Anticommuting sets for a multi-spin Ising model in a transverse field on an open chain of four sites

Each site has a spin ½ with Pauli matrices X, Y, Z, and a string is a product of these. Enclose the lowest eigenvalue E₀ of
  (a) H = −Z₁Z₂Z₃ + 3Z₂Z₃Z₄ − 2X₁ − 3X₂ − 2X₃ − X₄
  (b) H = −Z₁Z₂Z₃ − Z₂Z₃Z₄ − 2X₁ − 3X₂ − 3X₃ − 2X₄
  (c) H = −2Z₁Z₂Z₃ − 2Z₂Z₃Z₄ − X₁ − X₂ − X₃ − X₄

Bounds are rounded outwards (lower ones down, upper ones up). Percentages come from the rounded numbers as printed.

(a) Giving each term its own lowest eigenvalue, E₀ ≥ −12. These terms anticommute:
  Z₁Z₂Z₃ with X₁, X₂, X₃
  Z₂Z₃Z₄ with X₂, X₃, X₄
A sum Σ aP of mutually anticommuting strings squares to Σ a², so it is at least −√(Σ a²). Splitting the terms into such groups,
  −3X₂ + 3Z₂Z₃Z₄ ≥ −√(9 + 9) = −3√2
  −2X₃ − Z₁Z₂Z₃ ≥ −√(4 + 1) = −√5
  −2X₁ − X₄ ≥ −3 (term by term)
and E₀ ≥ −3 − 3√2 − √5 ≥ −9.4788.

Putting a = ⟨P⟩ gives Σ⟨P⟩² ≤ 1 on any such set. These inequalities can be added with weights, even where the sets overlap. The weighted sets
  2 × {Z₁Z₂Z₃, X₁}
  3 × {Z₂Z₃Z₄, X₂}
  2 × {Z₂Z₃Z₄, X₃}
  1 × {Z₂Z₃Z₄, X₄}
add up to 2⟨Z₁Z₂Z₃⟩² + 6⟨Z₂Z₃Z₄⟩² + 2⟨X₁⟩² + 3⟨X₂⟩² + 2⟨X₃⟩² + ⟨X₄⟩² ≤ 8. By Cauchy–Schwarz, with each squared coupling divided by its coefficient in that sum,
  ⟨H⟩² ≤ 8·(1/2 + 9/6 + 4/2 + 9/3 + 4/2 + 1) = 80,
so E₀ ≥ −4√5 ≥ −8.9443.

For an upper bound, take these blocks side by side (unnormalized, with Z = 1 on ↑):
  |↑⟩ + |↓⟩ on site 1, with ⟨X₁⟩ = 1, ⟨Z₁⟩ = 0
  3|↑↑↑⟩ + 5|↑↑↓⟩ + 5|↑↓↑⟩ + 3|↑↓↓⟩ + 5|↓↑↑⟩ + 3|↓↑↓⟩ + 3|↓↓↑⟩ + 5|↓↓↓⟩ on sites 2, 3 and 4, with ⟨X₂⟩ = ⟨X₃⟩ = ⟨X₄⟩ = 15/17, ⟨Z₂Z₃⟩ = 0, ⟨Z₂Z₃Z₄⟩ = −8/17
A term's mean is the product of its parts' means in the blocks. This gives ⟨H⟩ = 3·(−8/17) − 2 − 3·(15/17) − 2·(15/17) − 15/17 = −148/17 ≤ −8.7058.

Hence −8.9443 ≤ E₀ ≤ −8.7058, a gap of 2.7% of the trial energy's depth below the spectrum's mean (at 0). Numerically (uncertified) E₀ ≈ −8.8018, so the lower bound has 60% of the slack. In the numerical ground state the sets have Σ⟨P⟩² ≈ 0.99, 0.99, 0.99, 0.99. Equality in the bound would need, among other things, ⟨Z₁Z₂Z₃⟩ ≈ 0.45, where that state has 0.19.

(b) Term by term, E₀ ≥ −12. Grouping the terms,
  −3X₂ − Z₁Z₂Z₃ ≥ −√(9 + 1) = −√10
  −3X₃ − Z₂Z₃Z₄ ≥ −√(9 + 1) = −√10
  −2X₁ − 2X₄ ≥ −4 (term by term)
and E₀ ≥ −4 − 2√10 ≥ −10.3246.

The weighted sets
  2 × {Z₁Z₂Z₃, X₁}
  3 × {Z₁Z₂Z₃, X₂}
  3 × {Z₂Z₃Z₄, X₃}
  2 × {Z₂Z₃Z₄, X₄}
add up to 5⟨Z₁Z₂Z₃⟩² + 5⟨Z₂Z₃Z₄⟩² + 2⟨X₁⟩² + 3⟨X₂⟩² + 3⟨X₃⟩² + 2⟨X₄⟩² ≤ 10. By Cauchy–Schwarz,
  ⟨H⟩² ≤ 10·(1/5 + 1/5 + 4/2 + 9/3 + 9/3 + 4/2) = 104,
so E₀ ≥ −2√26 ≥ −10.1981.

For an upper bound, take these blocks side by side:
  7|↑↑↑⟩ + 6|↑↑↓⟩ + 6|↑↓↑⟩ + 7|↑↓↓⟩ + 6|↓↑↑⟩ + 7|↓↑↓⟩ + 7|↓↓↑⟩ + 6|↓↓↓⟩ on sites 1, 2 and 3, with ⟨X₁⟩ = ⟨X₂⟩ = ⟨X₃⟩ = 84/85, ⟨Z₂Z₃⟩ = 0, ⟨Z₁Z₂Z₃⟩ = 13/85
  |↑⟩ + |↓⟩ on site 4, with ⟨X₄⟩ = 1, ⟨Z₄⟩ = 0
This gives ⟨H⟩ = −13/85 − 2·(84/85) − 3·(84/85) − 3·(84/85) − 2 = −171/17 ≤ −10.0588.

Hence −10.1981 ≤ E₀ ≤ −10.0588, a gap of 1.4% of the trial energy's depth below the spectrum's mean (at 0). Numerically E₀ ≈ −10.1259, so the lower bound has 52% of the slack. In the ground state the sets have Σ⟨P⟩² ≈ 1.00, 0.98, 0.98, 1.00. Equality in the bound would need, among other things, ⟨Z₁Z₂Z₃⟩ ≈ 0.20 and ⟨Z₂Z₃Z₄⟩ ≈ 0.20, where that state has 0.13 and 0.13.

(c) Term by term, E₀ ≥ −8. Grouping the terms,
  −X₃ − 2Z₁Z₂Z₃ ≥ −√(1 + 4) = −√5
  −X₄ − 2Z₂Z₃Z₄ ≥ −√(1 + 4) = −√5
  −X₁ − X₂ ≥ −2 (term by term)
and E₀ ≥ −2 − 2√5 ≥ −6.4722.

The weighted sets
  1 × {Z₁Z₂Z₃, X₁}
  1 × {Z₁Z₂Z₃, X₂}
  1 × {Z₂Z₃Z₄, X₃}
  1 × {Z₂Z₃Z₄, X₄}
add up to 2⟨Z₁Z₂Z₃⟩² + 2⟨Z₂Z₃Z₄⟩² + ⟨X₁⟩² + ⟨X₂⟩² + ⟨X₃⟩² + ⟨X₄⟩² ≤ 4. By Cauchy–Schwarz,
  ⟨H⟩² ≤ 4·(4/2 + 4/2 + 1 + 1 + 1 + 1) = 32,
so E₀ ≥ −4√2 ≥ −5.6569.

For an upper bound, start from the state with X₁ = X₂ = X₃ = X₄ = 1. With c = cos θ and s = sin θ, U = exp(iθG/2) has U†PU = cP + i·sPG if P anticommutes with G. Apply U in turn for
  G = Z₂Z₃Y₄, c₁ = 4/5, s₁ = 3/5
  G = Y₁Z₂Z₃, c₂ = 4/5, s₂ = 3/5
Only products of the fixed strings have nonzero means in the starting state, so ⟨Z₁Z₂Z₃⟩ = s₂ = 3/5, ⟨Z₂Z₃Z₄⟩ = s₁ = 3/5, ⟨X₁⟩ = c₂ = 4/5, ⟨X₂⟩ = ⟨X₃⟩ = c₁c₂ = 16/25, ⟨X₄⟩ = c₁ = 4/5. This gives ⟨H⟩ = −2·(3/5) − 2·(3/5) − 4/5 − 16/25 − 16/25 − 4/5 = −5.28.

Hence −5.6569 ≤ E₀ ≤ −5.28, a gap of 7.1% of the trial energy's depth below the spectrum's mean (at 0). Numerically E₀ ≈ −5.3627, so the lower bound has 78% of the slack. In the ground state the sets have Σ⟨P⟩² ≈ 0.95, 0.85, 0.85, 0.95. Equality in the bound would need, among other things, ⟨Z₁Z₂Z₃⟩ ≈ 0.71, ⟨Z₂Z₃Z₄⟩ ≈ 0.71 and ⟨X₂⟩ ≈ 0.71, where that state has 0.66, 0.66 and 0.64.